7 repelling beads joined by 10 springs

Classical beads a to g move in a plane. Each of the springs ab, ac, bc, bd, be, bg, cd, cg, de, df has the energy r²/2, and each of the 21 pairs of beads adds 1/r, r being their distance. Springs can cross. Enclose the lowest energy E₀.

Bounds are rounded outwards (lower ones down, upper ones up), the best c down, and energies in other dimensions up. Unless stated otherwise, gaps come from the printed bounds.

For any w > 0, 1/r ≥ m(w) − wr²/2 with m = (3/2)w^(1/3), and equality at w = 1/r³. Giving each pair a weight w leaves Σ m(w) plus a quadratic form in the positions, with the matrix Ω = L − L(w), where L is the springs' graph Laplacian and L(w) that of the weights. So Ω ⪰ 0 proves E₀ ≥ Σ m(w).

Equal weights. The degrees are 2, 5, 4, 4, 2, 1, 2, and det(λ − L) = λ(λ − 2)(λ⁵ − 18λ⁴ + 119λ³ − 350λ² + 438λ − 182). Its lowest nonzero root, 0.8251, must cover the eigenvalue 7w of L(w), so w = 0.1178 (rounded down) and E₀ ≥ 15.44.

Paths. There are 10, 9, 2 pairs at graph distances D = 1, 2, 3. Try w = c/D³. By Cauchy–Schwarz a pair's r² is at most D times the sum of r² along a shortest path, so it loads each spring there by c/D², shared equally among such paths. The loads, divided by c, are
df: 1 + 3/4 + 2/9 = 1.9722
cd: 1 + (5/2)/4 + 1/9 = 1.7361
be: 1 + (5/2)/4 = 1.625
bd: 1 + 2/4 + 1/9 = 1.6111
ab bg: 1 + 2/4 + (1/2)/9 = 1.5556
de: 1 + (3/2)/4 = 1.375
ac cg: 1 + 1/4 + (1/2)/9 = 1.3056
bc: 1 + (1/2)/4 = 1.125
Loads up to 1 keep Ω ⪰ 0, so c ≈ 0.5070. The unrounded c gives m ≈ 1.1961, 0.5981, 0.3987 and E₀ ≥ 18.14. Testing Ω directly allows c = 0.6052, for 19.24.

Free weights. E is convex in the Gram matrix of the beads, so its minimum in 6 dimensions is easy to find, and its unrounded distances give the best w, here rounded down.
pairs | D | r | w | m | r in 2D
ab bg | 1 | 1.209 | 0.565 | 1.2401 | 1.02–1.53
ac cg | 1 | 1.106 | 0.739 | 1.3561 | 0.90–1.31
bc | 1 | 0.919 | 1.28 | 1.6287 | 0.82
bd | 1 | 1.166 | 0.631 | 1.2866 | 1.16
be | 1 | 1.171 | 0.622 | 1.2804 | 1.19
cd | 1 | 1.307 | 0.447 | 1.1469 | 1.28
de | 1 | 1.134 | 0.686 | 1.3229 | 1.11
df | 1 | 1.301 | 0.454 | 1.1529 | 1.30
ad dg | 2 | 2.000 | 0.125 | 0.7500 | 2.17
ae eg | 2 | 2.215 | 0.092 | 0.6772 | 2.04–2.68
ag | 2 | 1.649 | 0.223 | 0.9096 | 1.37
bf | 2 | 2.467 | 0.0666 | 0.6080 | 2.46
ce | 2 | 1.932 | 0.138 | 0.7751 | 1.85
cf | 2 | 2.426 | 0.07 | 0.6182 | 2.42
ef | 2 | 2.096 | 0.108 | 0.7143 | 2.07
af fg | 3 | 3.168 | 0.0314 | 0.4732 | 3.23–3.46
Ω has the diagonal 0.225, 1.27, 0.587, 1.532, 0.262, 0.239, 0.225, and exact elimination finds only the positive pivots 0.225, 0.428, 0.165, 0.06, 0.004, 0.0006. So E₀ ≥ 20.43. Weights of 14 digits (<0.01 s) give 20.44, and with the best of 150 descents in 2D,
20.44 ≤ E₀ ≤ 20.78.

Relative to the upper bound, the gap is 26% with equal weights, 13% with paths, 7.4% with the best c and 1.6% with free weights. The relaxed optimum spans 3 dimensions (numerically), with Σx² = 7.38, 1.88, 1.36 along its principal axes. The trial has Σx² = 8.49, 2.72. Of the gap, from unrounded values, 8.5% is the quadratic form Ω, and the tangents lose 91.5%, led by the rows of ab (32.4%), ac (29.3%) and ae (9.5%). The best energies found in 1D (23.61) and in 3D (20.45) obey the same bound.